Twelve neutrons in the 0j15/2 shell with a schematic force: bounds on the lowest I = 20 level

Twelve neutrons occupy one j = 15/2 orbit, a finite basis of 16 states. In MeV,
H = −3 n₂ − 3 n₆ − 3 n₁₀ + n₁₂ − 3 n₁₄,
where n_J counts the pairs of angular momentum J = 0, 2, …, 14. Bound E, the lowest of the two levels with total spin I = 20.

Bounds are rounded outwards (lower ones down, upper ones up). Gaps and percentages come from the printed numbers.

⟨H⟩ depends only on the mean n_J ≥ 0, so minimizing it under any conditions that every state obeys bounds E from below. There are 12·11/2 = 66 pairs, so E ≥ 66·(−3) = −198. Written as a sum over pairs, I² fixes X = 6 n₂ + 20 n₄ + 42 n₆ + 72 n₈ + 110 n₁₀ + 156 n₁₂ + 210 n₁₄ at I(I + 1) + 12·10·j(j + 1) = 420 + 7650 = 8070. These sum rules still give −198.00, at n₁₀ = 579/10 and n₁₄ = 81/10.

The square of the rank-k multipole operator (k = 2, …, 15) can't be negative. Recoupled into pairs, it is G_k = 12 + 2 Σ R_k(J) n_J ≥ 0, with R_k(J) = −16{15/2 15/2 J; 15/2 15/2 k} (a 6j symbol). The four holes form pairs too. In a channel of w = 2J + 1 states, reordering the operators counts h_J = n_J + w(1 − 2·12/16) ≥ 0 of them, so n₀ ≥ 1/2, n₂ ≥ 5/2, n₄ ≥ 9/2, n₆ ≥ 13/2, n₈ ≥ 17/2, n₁₀ ≥ 21/2, n₁₂ ≥ 25/2 and n₁₄ ≥ 29/2. With v particles unpaired (the seniority), the quasi-spin Casimir gives n₀ = (12 − v)(6 − v)/32. Only v = 4 occurs here, so n₀ = 1/2.

Of these 23 inequalities the minimum violates 13. Each step imposes the violated one that raises the bound most. Only the closest runners-up are named.
1. Imposing n₁₂ ≥ 25/2 gives E ≥ −148.00, at n₁₀ = 51.15, n₁₂ = 25/2 and n₁₄ = 47/20. In its place, n₈ ≥ 17/2 would give −172.50, n₄ ≥ 9/2 would give −184.50 and G₁₀ (which was −26) would give −188.80.
2. Imposing n₈ ≥ 17/2 gives E ≥ −122.50, at n₈ = 17/2, n₁₀ = 39.42, n₁₂ = 25/2 and n₁₄ = 279/50. In its place, n₄ ≥ 9/2 would give −134.50, G₁₀ (which was −26) would give −137.17 and n₀ ≥ 1/2 would give −146.50.
3. Imposing n₄ ≥ 9/2 gives E ≥ −109.00, at n₄ = 9/2, n₈ = 17/2, n₁₀ = 30.87, n₁₂ = 25/2 and n₁₄ = 9.63. In its place, n₀ ≥ 1/2 would give −121.00.
4. Imposing n₀ ≥ 1/2 gives E ≥ −107.50, at n₀ = 1/2, n₄ = 9/2, n₈ = 17/2, n₁₀ = 29.82, n₁₂ = 25/2 and n₁₄ = 509/50. In its place, n₂ ≥ 5/2 would give no gain.
5. Imposing n₂ ≥ 5/2 gains nothing, but moves the minimum to n₀ = 1/2, n₂ = 5/2, n₄ = 9/2, n₈ = 17/2, n₁₀ = 618/25, n₁₂ = 25/2 and n₁₄ = 639/50.
6. Imposing n₆ ≥ 13/2 gains nothing, but moves the minimum to n₀ = 1/2, n₂ = 5/2, n₄ = 9/2, n₆ = 13/2, n₈ = 17/2, n₁₀ = 69/5, n₁₂ = 25/2 and n₁₄ = 86/5.
Now all 23 hold. The linear program's multipliers give a certificate, in which no term after the first is negative in this sector. Using Σ n_J = 66,
H = −107.5 + 4 h₁₂ + 3 h₈ + 3 h₄ + 3 h₀ ≥ −107.5.
Leaving out one group at a time, the linear program falls to −119.02 without the hole pairs, and can spare seniority, the even-rank G_k or the odd-rank G_k.

Trial states in this sector bound E from above. One of greatest G₂, with n_J ≈ 0.50, 2.50, 4.50, 7.38, 8.70, 11.39, 13.74, 17.30, gives E ≤ −101.93. The best I = 20 vector in 5 determinants (10 ms), with n_J ≈ 0.50, 2.50, 4.50, 7.16, 8.72, 11.88, 13.44, 17.30, gives E ≤ −103.07. The best vector's excess of 4.43 MeV over −107.50 comes from the certificate's terms (multiplier times value in the unrounded state), led by 4·0.941 for h₁₂ (85%) and 3·0.221 for h₈ (15%).

For O of the form a†a†a† (T1) or a†a†a (T2), the three-body terms of O†O + OO† ≥ 0 cancel, which leaves 40 matrix conditions on the n_J, of size ≤ 8. Step 6 violates nine, above all T2 at rank 9/2. That one implies −65 n₀ − 21 n₂ + 18 n₄ + 64 n₆ + 4 n₈ − 26 n₁₀ + 91 n₁₂ − 76 n₁₄ ≥ 0, where step 6 has −83, and this cut alone gives −107.38. With all 40, a minimum (uncertified) has n_J ≈ 0.50, 2.50, 4.50, 7.15, 8.50, 12.36, 13.14, 17.35.
conditions | E ≥ | gap | time
sum rules | −198.00 | 2055% | <1 ms
linear program | −107.50 | 96% | 3 ms
+ T1 | −107.50 | 96% | 30 ms
+ T2 | −104.95 | 41% | 70 ms
Gaps to the upper bound are shares of the 4.62 MeV of binding below −98.45, the mean energy of all states. So −104.95 ≤ E ≤ −103.07 MeV, with the lower bound from the T2 row, whose own certificate isn't printed.

Adding ⟨H⟩ ≤ −103.07 and extremizing each n_J encloses its mean in the true lowest state.
J | linear program | + T1, T2
0 | 0.50 to 0.50 | 0.50 to 0.50
2 | 2.50 to 3.72 | 2.50 to 3.25
4 | 4.50 to 5.98 | 4.50 to 4.91
6 | 6.50 to 8.06 | 6.50 to 7.75
8 | 8.50 to 9.98 | 8.50 to 9.05
10 | 10.50 to 13.80 | 10.62 to 12.95
12 | 12.50 to 13.61 | 13.13 to 13.61
14 | 16.69 to 18.83 | 16.87 to 17.88